Three-index conditions on a few orbitals: SrCl at 3.1 Å, (9e, 8o)

The bond is stretched from 2.59 to 3.1 Å. H is the Coulomb Hamiltonian of 9 electrons in the 8 natural orbitals of a ²A₁ CASSCF/def2-SVP (core potential on Sr) solution, with 9 inner orbitals (5 a₁, 2 b₁, 2 b₂) kept full. This finite model is defined by its integrals in double precision, and its lower bounds say nothing about the continuum.

Orbitals (C2v labels; main atomic weights; outer means beyond the valence shells):
1 (a₁): σ on Cl; Cl 3s 67%, Cl 3p 29%
2 (b₁), 3 (b₂): Cl 3pπ
4 (a₁): σ on Cl; Cl 3p 64%, Cl 3s 29%
5 (a₁): σ on Sr; Sr 5s 83%, Sr 5p 14%
6 (a₁): partly outer σ
7 (b₁), 8 (b₂): outer Cl pπ

The determinant Φ with occupations |22221000⟩ and unpaired spins up lies at −489.7748 hartree. E is H's lowest doublet eigenvalue, in millihartree (mEh) from there, and −E will be called the correlation energy. On which orbitals must T1 and T2′ be imposed to mend the DQG lower bound?

Energy bounds are rounded outwards (lower ones down, upper ones up). The gaps and percentages that follow come from the printed numbers.

⟨H⟩ is linear in the one- and two-electron density matrices (the moments), so its minimum under conditions that every state obeys is a lower bound, here certified in interval arithmetic. The minimizing moments are called the optimum. With annihilators a, occupations n = a†a and their total N, ⟨B†B⟩ ≥ 0 for any linear combination B of monomials aa (D), a†a† (Q) or a†a (G). For aaa (T1) or a†aa (T2), the three-electron terms cancel in ⟨B†B + BB†⟩ ≥ 0. T2′ is ⟨B†B + CC†⟩ ≥ 0, where C is of type a†aa and B adds single annihilators to it. With S_z = S = 1/2, the sum rules are ⟨X(N↑ − 5)⟩ = ⟨X(N↓ − 4)⟩ = ⟨XS₊⟩ = 0 for X = 1 or a†a.

Full CI (616 ²A₁ functions) gives a state Ψ with the leading weights |22221000⟩ 0.983, |22201200⟩ 0.0033, |21211110⟩ 0.0031, |22111101⟩ 0.0031, |21121011⟩ 0.0025, |20221020⟩ 0.0015 and occupations 2.000, 1.991, 1.991, 1.986, 1.000, 0.014, 0.010, 0.010. Ψ proves E ≤ −37.5775 and is numerically exact, so a lower bound's gap to that is its own slack. DQG gives E ≥ −39.80 in 0.6 s, a gap of 2.2225 mEh, or 5.9% of the correlation energy.

Restricted to k orbitals, T1 and T2′ are matrices with one row for each operator, or C(2k,3) + 2k C(2k,2) + 2k rows. The DQG optimum, with (uncertified) occupations 1.999, 1.990, 1.990, 1.985, 1.001, 0.015, 0.010, 0.010, violates them by over 10⁻⁵ on 5 of the 28 pairs, 30 of the 56 triples and 64 of the 70 quadruples of orbitals. An eigenvalue is the least value of a condition's mean square over B with coefficients of norm 1. Each line below adds the conditions on one of the most violated sets to DQG, or on all sets of a size at once, as separate matrices.
orbitals | rows | lowest eigenvalue | E ≥ | DQG gap closed
{2,7} | 32 | −0.00039 | −39.80 | 0%
{3,8} | 32 | −0.00039 | −39.80 | 0%
{2,7,8} | 116 | −0.0011 | −39.67 | 5.8%
{3,7,8} | 116 | −0.0011 | −39.67 | 5.8%
{4,6,7} | 116 | −0.00089 | −39.75 | 2.2%
{2,4,6,7} | 288 | −0.0020 | −39.510 | 13%
{3,4,6,8} | 288 | −0.0020 | −39.510 | 13%
{2,3,7,8} | 288 | −0.0016 | −39.437 | 16%
{4,6,7,8} | 288 | −0.0013 | −39.63 | 7.6%
all pairs | 896 | – | −39.77 | 1.3%
all triples | 6496 | – | −39.458 | 15%

Now grow the best of those quadruples, 2, 3 [Cl 3pπ] and 7, 8 [outer Cl pπ], by adding each time the orbital that exposes the lowest eigenvalue. The DQG optimum violates T1 on the set. Take B₁ = a₇↓a₃↓a₃↑ and B₂ = a₈↑a₃↓a₂↓ (braces are anticommutators).
rounded mean of | Ψ | DQG
{B₁†, B₁} = n₃↑n₃↓n₇↓ + (1−n₃↑)(1−n₃↓)(1−n₇↓) = 1 − n₃↑ − n₃↓ − n₇↓ + n₃↑n₃↓ + n₃↑n₇↓ + n₃↓n₇↓ | 0.0051 | 0.0046
{B₂†, B₂} = n₂↓n₃↓n₈↑ + (1−n₂↓)(1−n₃↓)(1−n₈↑) | 0.0027 | 0.0011
{B₁†, B₂} = [n₃↓ + (1−n₃↓)]a†₃↑a†₇↓a₈↑a₂↓ = a†₃↑a†₇↓a₈↑a₂↓ | −0.0031 | −0.0032
In the last column the cross term's size exceeds the Cauchy–Schwarz limit √(0.0046×0.0011) = 0.0022. For B = B₁ + 2B₂, ⟨B†B + BB†⟩ = 0.0046 + 4×0.0011 − 4×0.0032 = −0.0038, against 0.0035 in Ψ.
The DQG optimum violates T2′ on the set. For B = a†₇↑a₈↑a₃↑, {B†, B} = n₃↑(1−n₇↑)n₈↑ + (1−n₃↑)n₇↑(1−n₈↑) = n₇↑ − n₃↑n₇↑ + n₃↑n₈↑ − n₇↑n₈↑ has the mean 0.0005 in Ψ, but −0.0005 in that optimum. With 288 rows on {2,3,7,8} (0.7 s), E ≥ −39.437: 16% of the DQG gap is closed.

Adding orbital 1, 4, 5 or 6 would expose an eigenvalue of −0.00016, −0.00046, −0.00008 or −0.00079, so 6 [partly outer σ] is next. The previous optimum violates T1 on the enlarged set. Take B₁ = a₇↑a₆↓a₆↑ and B₂ = a₇↑a₂↓a₂↑.
rounded mean of | Ψ | optimum
{B₁†, B₁} = n₆↑n₆↓n₇↑ + (1−n₆↑)(1−n₆↓)(1−n₇↑) = 1 − n₆↑ − n₆↓ − n₇↑ + n₆↑n₆↓ + n₆↑n₇↑ + n₆↓n₇↑ | 0.98671 | 0.98715
{B₂†, B₂} = n₂↑n₂↓n₇↑ + (1−n₂↑)(1−n₂↓)(1−n₇↑) | 0.00040 | 0.00005
{B₁†, B₂} = [n₇↑ + (1−n₇↑)]a†₆↑a†₆↓a₂↓a₂↑ = a†₆↑a†₆↓a₂↓a₂↑ | −0.00906 | −0.01506
In the last column the cross term's size exceeds the Cauchy–Schwarz limit √(0.98715×0.00005) = 0.00703. For B = B₁ + 43B₂, ⟨B†B + BB†⟩ = 0.98715 + 1849×0.00005 − 86×0.01506 = −0.21556, against 0.94715 in Ψ.
The previous optimum violates T2′ on the enlarged set. Take B₁ = a†₇↓a₆↑a₂↑ and B₂ = a†₆↓a₇↑a₂↑.
rounded mean of | Ψ | optimum
{B₁†, B₁} = n₂↑n₆↑(1−n₇↓) + (1−n₂↑)(1−n₆↑)n₇↓ = n₇↓ + n₂↑n₆↑ − n₂↑n₇↓ − n₆↑n₇↓ | 0.0068 | 0.0065
{B₂†, B₂} = n₂↑(1−n₆↓)n₇↑ + (1−n₂↑)n₆↓(1−n₇↑) | 0.0004 | 0.0001
{B₁†, B₂} = −[n₂↑ + (1−n₂↑)]a†₆↑a†₆↓a₇↓a₇↑ = −a†₆↑a†₆↓a₇↓a₇↑ | −0.0012 | −0.0019
In the last column the cross term's size exceeds the Cauchy–Schwarz limit √(0.0065×0.0001) = 0.0008. For B = B₁ + 3B₂, ⟨B†B + BB†⟩ = 0.0065 + 9×0.0001 − 6×0.0019 = −0.0040, against 0.0032 in Ψ. With 580 rows on {2,3,6,7,8} (0.9 s), E ≥ −39.238: 25% of the DQG gap is closed.

Adding orbital 1, 4 or 5 would expose an eigenvalue of −0.00034, −0.0019 or −0.00048, so 4 [σ on Cl] is next. The previous optimum violates T1 on the enlarged set. Take B₁ = a₈↓a₈↑a₆↑, B₂ = a₇↓a₇↑a₆↑ and B₃ = a₆↑a₄↓a₄↑.
rounded mean of | Ψ | optimum
{B₁†, B₁} = n₆↑n₈↑n₈↓ + (1−n₆↑)(1−n₈↑)(1−n₈↓) = 1 − n₆↑ − n₈↑ − n₈↓ + n₆↑n₈↑ + n₆↑n₈↓ + n₈↑n₈↓ | 0.9870 | 0.9879
{B₂†, B₂} = n₆↑n₇↑n₇↓ + (1−n₆↑)(1−n₇↑)(1−n₇↓) | 0.9870 | 0.9879
{B₃†, B₃} = n₄↑n₄↓n₆↑ + (1−n₄↑)(1−n₄↓)(1−n₆↑) | 0.0007 | 0.0004
{B₁†, B₂} = [n₆↑ + (1−n₆↑)]a†₈↑a†₈↓a₇↓a₇↑ = a†₈↑a†₈↓a₇↓a₇↑ | 0.0006 | 0.0007
{B₁†, B₃} = [n₆↑ + (1−n₆↑)]a†₈↑a†₈↓a₄↓a₄↑ = a†₈↑a†₈↓a₄↓a₄↑ | −0.0139 | −0.0225
{B₂†, B₃} = [n₆↑ + (1−n₆↑)]a†₇↑a†₇↓a₄↓a₄↑ = a†₇↑a†₇↓a₄↓a₄↑ | −0.0139 | −0.0225
For B = B₁ + B₂ + 30B₃, the last column gives ⟨B†B + BB†⟩ = 0.9879 + 0.9879 + 900×0.0004 + 2×0.0007 − 60×0.0225 − 60×0.0225 = −0.3628, against 0.9372 in Ψ.
The previous optimum violates T2′ on the enlarged set. Take B₁ = a†₇↓a₄↑a₂↑ and B₂ = a†₄↓a₇↑a₂↑.
rounded mean of | Ψ | optimum
{B₁†, B₁} = n₂↑n₄↑(1−n₇↓) + (1−n₂↑)(1−n₄↑)n₇↓ = n₇↓ + n₂↑n₄↑ − n₂↑n₇↓ − n₄↑n₇↓ | 0.98703 | 0.98796
{B₂†, B₂} = n₂↑(1−n₄↓)n₇↑ + (1−n₂↑)n₄↓(1−n₇↑) | 0.00039 | 0.00039
{B₁†, B₂} = −[n₂↑ + (1−n₂↑)]a†₄↑a†₄↓a₇↓a₇↑ = −a†₄↑a†₄↓a₇↓a₇↑ | 0.01393 | 0.02250
In the last column the cross term's size exceeds the Cauchy–Schwarz limit √(0.98796×0.00039) = 0.01963. For B = B₁ − 34B₂, ⟨B†B + BB†⟩ = 0.98796 + 1156×0.00039 − 68×0.02250 = −0.09120, against 0.49063 in Ψ. With 1,024 rows on {2,3,4,6,7,8} (1.3 s), E ≥ −38.626: 53% of the DQG gap is closed.

Adding orbital 1 or 5 would expose an eigenvalue of −0.00066 or −0.00033, so 1 [σ on Cl] is next. With 1,652 rows on {1,2,3,4,6,7,8} (3.1 s), E ≥ −37.964: 83% of the DQG gap is closed.

Orbital 5 [σ on Sr] comes last. With 2,496 rows on {1,2,3,4,5,6,7,8} (8.4 s), E ≥ −37.6165: 98% of the DQG gap is closed, and 0.0390 mEh (0.10% of the correlation energy) is left.

So 6 of the 8 orbitals, with 41% of the rows, bring 54% of what all 8 gain.